Ternary alloy on the chain: how to share the energy among clusters

The infinite chain has a site at every integer x, and R is the distance between two sites. Each site holds an atom X, Y or Z. An X or Y has the energy −μ, and a pair of them has V, labelled by its symmetry class and species. Z has no energy.

class | R² | example | pairs per site
1 | 1 | 0 to 1 | 1
2 | 4 | 0 to 2 | 1

Bound the ground-state energy per site, E₀, for (V₁_XX, V₁_YY, V₁_XY, V₂_XX, V₂_YY, V₂_XY, μ_X, μ_Y) = (3, 1, 1, 2, 1, −1, 2, 2), (5, 5, 4, 2, 2, 2, 9, 8) and (3, 3, 1, 1, 1, 1, 3, 4).

With θ and P the fractions of sites and of ordered pairs that hold those species, the energy per site is E = V₁_XX P₁_XX + V₁_YY P₁_YY + 2V₁_XY P₁_XY + V₂_XX P₂_XX + V₂_YY P₂_YY + 2V₂_XY P₂_XY − μ_X θ_X − μ_Y θ_Y. If a cluster's energy ε averages to E over its symmetry images, then E₀ ≥ min ε. Equal shares divide each coefficient by the number of such terms in the cluster. Optimized shares, from a linear program, move weight between terms that are congruent under the lattice's symmetries. Consistent marginals also allow differences of congruent products that are not in H, which average to zero too. Every bound is checked exactly on all states. The clusters need not be nested, and a site's letter also stands for its value.

sites | cluster | terms in θ_X, θ_Y, P₁_XX, P₁_YY, P₁_XY, P₂_XX, P₂_YY, P₂_XY | states up to symmetry
3 | a at 0, b at 1, c at 2 | 3, 3, 2, 2, 4, 1, 1, 2 | 18
4 | a at −1, b at 0, c at 1, d at 2 | 4, 4, 3, 3, 6, 2, 2, 4 | 45
5 | a at −1, b at 0, c at 1, d at 2, e at 3 | 5, 5, 4, 4, 8, 3, 3, 6 | 135
7 | a at −2, b at −1, c at 0, d at 1, e at 2, f at 3, g at 4 | 7, 7, 6, 6, 12, 5, 5, 10 | 1134

The 3-site cluster can be checked by hand. The table below lists its states up to symmetry, with their sums of the terms in θ_X, θ_Y, P₁_XX, P₁_YY, P₁_XY, P₂_XX, P₂_YY, P₂_XY, and their energies.
For (3, 1, 1, 2, 1, −1, 2, 2), equal shares for (θ_X, θ_Y, P₁_XX, P₁_YY, P₁_XY, P₂_XX, P₂_YY, P₂_XY) are (−2/3, −2/3, 3/2, 1/2, 1/2, 2, 1, −1), which gives ε₁ ≥ −7/3. Adding (13/42)(aˣ + cˣ) − (13/21)bˣ + (19/42)(aʸ + cʸ) − (19/21)bʸ − (4/7)(aʸbˣ + bˣcʸ) + (4/7)(aˣbʸ + bʸcˣ) (aˣ is 1 if a holds X, and otherwise 0), which averages to 0, gives ε₁′ ≥ −11/7.
For (5, 5, 4, 2, 2, 2, 9, 8), equal shares are (−3, −8/3, 5/2, 5/2, 2, 2, 2, 2), which gives ε₂ ≥ −4. Adding (1/6)(aˣ + cˣ) − (1/3)bˣ − (1/6)(aʸ + cʸ) + (1/3)bʸ + (1/2)(aʸbˣ + bˣcʸ) − (1/2)(aˣbʸ + bʸcˣ), which averages to 0, gives ε₂′ ≥ −11/3.
For (3, 3, 1, 1, 1, 1, 3, 4), equal shares are (−1, −4/3, 3/2, 3/2, 1/2, 1, 1, 1), which gives ε₃ ≥ −11/6. Adding −(1/8)(aˣ + cˣ) + (1/4)bˣ − (1/24)(aʸ + cʸ) + (1/12)bʸ − (1/8)(aʸbˣ + bˣcʸ) + (1/8)(aˣbʸ + bʸcˣ), which averages to 0, gives ε₃′ ≥ −7/4.

abc | sums of its terms | 6ε₁ | 14ε₁′ | 6ε₂ | 6ε₂′ | 6ε₃ | 8ε₃′
ZZZ | 0, 0, 0, 0, 0, 0, 0, 0 | 0 | 0 | 0 | 0 | 0 | 0
ZZX | 1, 0, 0, 0, 0, 0, 0, 0 | −4 | −5 | −18 | −17 | −6 | −9
ZZY | 0, 1, 0, 0, 0, 0, 0, 0 | −4 | −3 | −16 | −17 | −8 | −11
ZXZ | 1, 0, 0, 0, 0, 0, 0, 0 | −4 | −18 | −18 | −20 | −6 | −6
ZXX | 2, 0, 1, 0, 0, 0, 0, 0 | 1 | −2 | −21 | −22 | −3 | −3
ZXY | 1, 1, 0, 0, 1, 0, 0, 0 | −5 | −22 | −22 | −22 | −11 | −14
ZYZ | 0, 1, 0, 0, 0, 0, 0, 0 | −4 | −22 | −16 | −14 | −8 | −10
ZYX | 1, 1, 0, 0, 1, 0, 0, 0 | −5 | −12 | −22 | −22 | −11 | −14
ZYY | 0, 2, 0, 1, 0, 0, 0, 0 | −5 | −18 | −17 | −16 | −7 | −9
XZX | 2, 0, 0, 0, 0, 1, 0, 0 | 4 | 18 | −24 | −22 | −6 | −10
XZY | 1, 1, 0, 0, 0, 0, 0, 1 | −14 | −22 | −22 | −22 | −8 | −12
XXX | 3, 0, 2, 0, 0, 1, 0, 0 | 18 | 42 | −12 | −12 | 6 | 8
XXY | 2, 1, 1, 0, 1, 0, 0, 1 | −6 | −20 | −13 | −12 | −2 | −3
XYX | 2, 1, 0, 0, 2, 1, 0, 0 | 6 | 26 | −16 | −18 | −8 | −10
XYY | 1, 2, 0, 1, 1, 0, 0, 1 | −12 | −22 | −11 | −12 | −4 | −5
YZY | 0, 2, 0, 0, 0, 0, 1, 0 | −2 | 8 | −20 | −22 | −10 | −14
YXY | 1, 2, 0, 0, 2, 0, 1, 0 | 0 | −12 | −14 | −12 | −10 | −14
YYY | 0, 3, 0, 2, 0, 0, 1, 0 | 0 | 0 | −6 | −6 | 0 | 0

For (3, 1, 1, 2, 1, −1, 2, 2), take species X where x ≡ 0, 3 mod 7; species Z for 4, 6; otherwise species Y (7-site cell). Its moments (θ_X, θ_Y, P₁_XX, P₁_YY, P₁_XY, P₂_XX, P₂_YY, P₂_XY) are (2/7, 3/7, 0, 1/7, 1/7, 0, 0, 2/7), so E₀ ≤ −11/7. The table gives a lowest state of each cluster under equal shares, and its lower bounds. Gaps, in brackets, are relative to the ordering energy (a uniformly random configuration’s energy minus this one’s), −5/9 + 11/7 = 64/63. Consistent marginals gain nothing over optimized shares on these clusters.

sites | lowest state | equal | optimized
3 | XZY | −7/3 (75%) | −11/7
4 | XYYX | −2 (42%) | −11/7
5 | XZYZX | −28/15 (29%) | −11/7
7 | XZYZXZY | −61/35 (17%) | −11/7

So E₀ = −11/7. On 3 sites equal shares pick XZY, which, averaged over the cluster's symmetries, gives ⟨bʸ⟩ = 0 but ⟨aʸ⟩ = 1/2, although these are congruent.

For (5, 5, 4, 2, 2, 2, 9, 8), take species Y where x ≡ 0 mod 3; species X for 1; otherwise species Z (3-site cell). Its moments are (1/3, 1/3, 0, 0, 1/6, 0, 0, 1/6), so E₀ ≤ −11/3. Gaps, in brackets, are relative to the ordering energy, −25/9 + 11/3 = 8/9. Consistent marginals gain nothing over optimized shares on these clusters.

sites | lowest state | equal | optimized
3 | XZX | −4 (38%) | −11/3
4 | XZZX | −9/2 (94%) | −11/3
5 | XZZXY | −21/5 (60%) | −11/3
7 | XZXYZXY | −421/105 (39%) | −11/3

So E₀ = −11/3. On 3 sites equal shares pick XZX, which gives ⟨bˣ⟩ = 0 but ⟨aˣ⟩ = 1.

For (3, 3, 1, 1, 1, 1, 3, 4), take species X where x ≡ 0 mod 4; species Z for 2; otherwise species Y (4-site cell). Its moments are (1/4, 1/2, 0, 0, 1/4, 0, 1/2, 0), so E₀ ≤ −7/4. Gaps, in brackets, are relative to the ordering energy, −1 + 7/4 = 3/4. Consistent marginals gain nothing over optimized shares on these clusters.

sites | lowest state | equal | optimized
3 | ZXY | −11/6 (11%) | −7/4
4 | YZZY | −2 (33%) | −7/4
5 | XYZXY | −59/30 (29%) | −7/4
7 | YXYZYXY | −197/105 (17%) | −7/4

So E₀ = −7/4.

The linear programs for the two largest clusters took 0.06 s on 5 sites and 0.7 s on 7 sites.